Exactly solvable pieces for the spin-1/2 Heisenberg model on a bond-depleted body-centred cubic lattice, J = (3/4, 1)

Spins 1/2 sit on an infinite body-centred cubic lattice with 1/4 of its bonds removed. Its 3D cell has two sites (A, B), and B(0,0,1) is B shifted by (0,0,1) cells. Each cell's six bonds form two symmetry classes:
class 1, J₁ = 3/4: A–B, A–B(0,0,1), A–B(−1,−1,0), A–B(−1,−1,1) (making sheets)
class 2, J₂ = 1: A–A(1,0,0), A–A(0,1,0) (making sheets)
H = Σ J Sᵢ·Sⱼ counts each bond once, with ħ = 1. Bound the ground-state energy per site, e.

Decimal bounds are rounded outwards (lower ones down, upper ones up). Gaps and percentages come from the printed numbers.

Let cₖ be the mean of ⟨S·S⟩ over class k. The classes have 2 and 1 bonds per site, so e = (3/2)c₁ + c₂. An operator inequality on a small piece, averaged over its symmetry copies, constrains c₁ and c₂ in any state. Minimizing e under such constraints gives a lower bound. A piece's sites are numbered as listed, and a sum of spins shares its letter with its quantum number.

Single bonds allow −3/4 ≤ c₁, c₂ ≤ 1/4, so e ≥ −15/8, with the optimum c = (−3/4, −3/4).

Stars.
(a) On the four-arm star {A, B, B(0,0,1), B(−1,−1,0), B(−1,−1,1)}, K = S₂+S₃+S₄+S₅ and T = S₁+K give S₁·K = (1/2)T(T+1) − (1/2)K(K+1) − 3/8, with minimum −3/2 at (K, T) = (2, 3/2) (next −1 at (1, 1/2), then 0 at (0, 1/2)). Its four bonds of class 1 give 4c₁ ≥ −3/2, which the last optimum's −3 violates.
(b) On the eight-arm star {A, B, A(1,0,0), A(−1,0,0), A(0,1,0), A(0,−1,0), B(0,0,1), B(−1,−1,0), B(−1,−1,1)}, K = S₂+…+S₉ and T = S₁+K give S₁·K = (1/2)T(T+1) − (1/2)K(K+1) − 3/8, with minimum −5/2 at (K, T) = (4, 7/2) (next −2 at (3, 5/2), then −3/2 at (2, 3/2)). Its bonds 1–2, 1–7, 1–8, 1–9 (class 1) and 1–3, 1–4, 1–5, 1–6 (class 2) give 4c₁ + 4c₂ ≥ −5/2, which the last optimum's −6 violates.
By (a) and (b), e = (1/8)(4c₁) + (1/4)(4c₁ + 4c₂) ≥ −3/16 − 5/8 = −13/16, now at c = (−3/8, −1/4).

Complete multipartite pieces.
(c) On the complete bipartite graph of 2 + 3 sites {A, A(1,1,0), B, A(1,0,0), B(0,0,1)}, K = S₁+S₂, L = S₃+S₄+S₅ and T = K+L give K·L = (1/2)T(T+1) − (1/2)L(L+1) − (1/2)K(K+1), with minimum −5/2 at (K, L, T) = (1, 3/2, 1/2) (next −1 at (1, 1/2, 1/2) and (1, 3/2, 3/2)). Its bonds 1–3, 1–5, 2–3, 2–5 (class 1) and 1–4, 2–4 (class 2) give 4c₁ + 2c₂ ≥ −5/2, which the last optimum's −2 satisfies.
They gain nothing, as c = (−3/8, −1/4) still satisfies all 5 inequalities kept for these pieces. The others aren't listed here.

Trial states give upper bounds.
Put B down and A up, reversing with each step along the first or second axis. Then 4 of 4 and 2 of 2 bonds are antiparallel, so c = (−1/4, −1/4) and e ≤ −5/8 = −0.625.
On each antiparallel bond, with i up and j down, now apply exp(−2iθ SˣᵢSʸⱼ), and write s = sin θ, u = cos θ. These gates commute, and a partner of spin S shortens a site's mean spin by u^(2S). Summing 2S over a site's partners gives m = 8 (A) and 4 (B). With g = uᵐ⁻¹, a gated bond's ⟨S·S⟩ is multiplied by gᵢgⱼ + s(gᵢ + gⱼ):
  c₁ = −(1/4)u¹⁰ − (1/4)su³ − (1/4)su⁷
  c₂ = −(1/4)u¹⁴ − (1/2)su⁷
At s = 0.16, c ≈ (−0.29460, −0.28156) and e ≤ −0.7234.

Each row keeps the pieces above it, except in the last column. Gaps run from the exact fractions above to the −0.7234 of the gated state, relative to its magnitude.
pieces added | inequalities kept for these pieces (the strongest for each left side) | e ≥ | gap | e ≥ from these and single bonds
single bonds | 4 | −1.8750 | 159% | −1.8750
stars | 7 | −0.8125 | 12% | −0.8125
complete multipartite pieces | 5 | −0.8125 | 12% | −1.0000
The last column also rests on:
  4c₁ + 4c₂ ≥ −3, from equal weights on the complete bipartite graph of 2 + 4 sites {A, A(1,1,0), B, A(1,0,0), A(0,1,0), B(0,0,1)}
  for complete multipartite pieces, e = (1/4)(4c₁ + 2c₂) + (1/8)(4c₁ + 4c₂) ≥ −5/8 − 3/8 = −1
Of the inequalities kept in all rows together, eight aren't printed above, as no bound in the table needs them.

So −0.8125 ≤ e ≤ −0.7234. The gated state leaves slack 0.3216 in (a) and 0.1954 in (b). Multiplied by 1/8 and 1/4, that is 45% and 55% of the gap of 0.0891. With e ≤ −0.7234, single bonds and the lettered inequalities force −0.375 ≤ c₁ ≤ −0.196; −0.429 ≤ c₂ ≤ −0.160.

Varying J₁ alone also uses:
  4c₂ ≥ −3/2, from equal weights on the four-arm star {A, A(1,0,0), A(−1,0,0), A(0,1,0), A(0,−1,0)}
The bound is then a broken line:
J₁ | optimal c | e ≥
0 to 1/2 | (−1/4, −3/8) | −3/8 − (1/2)J₁
1/2 to 2 | (−3/8, −1/4) | −1/4 − (3/4)J₁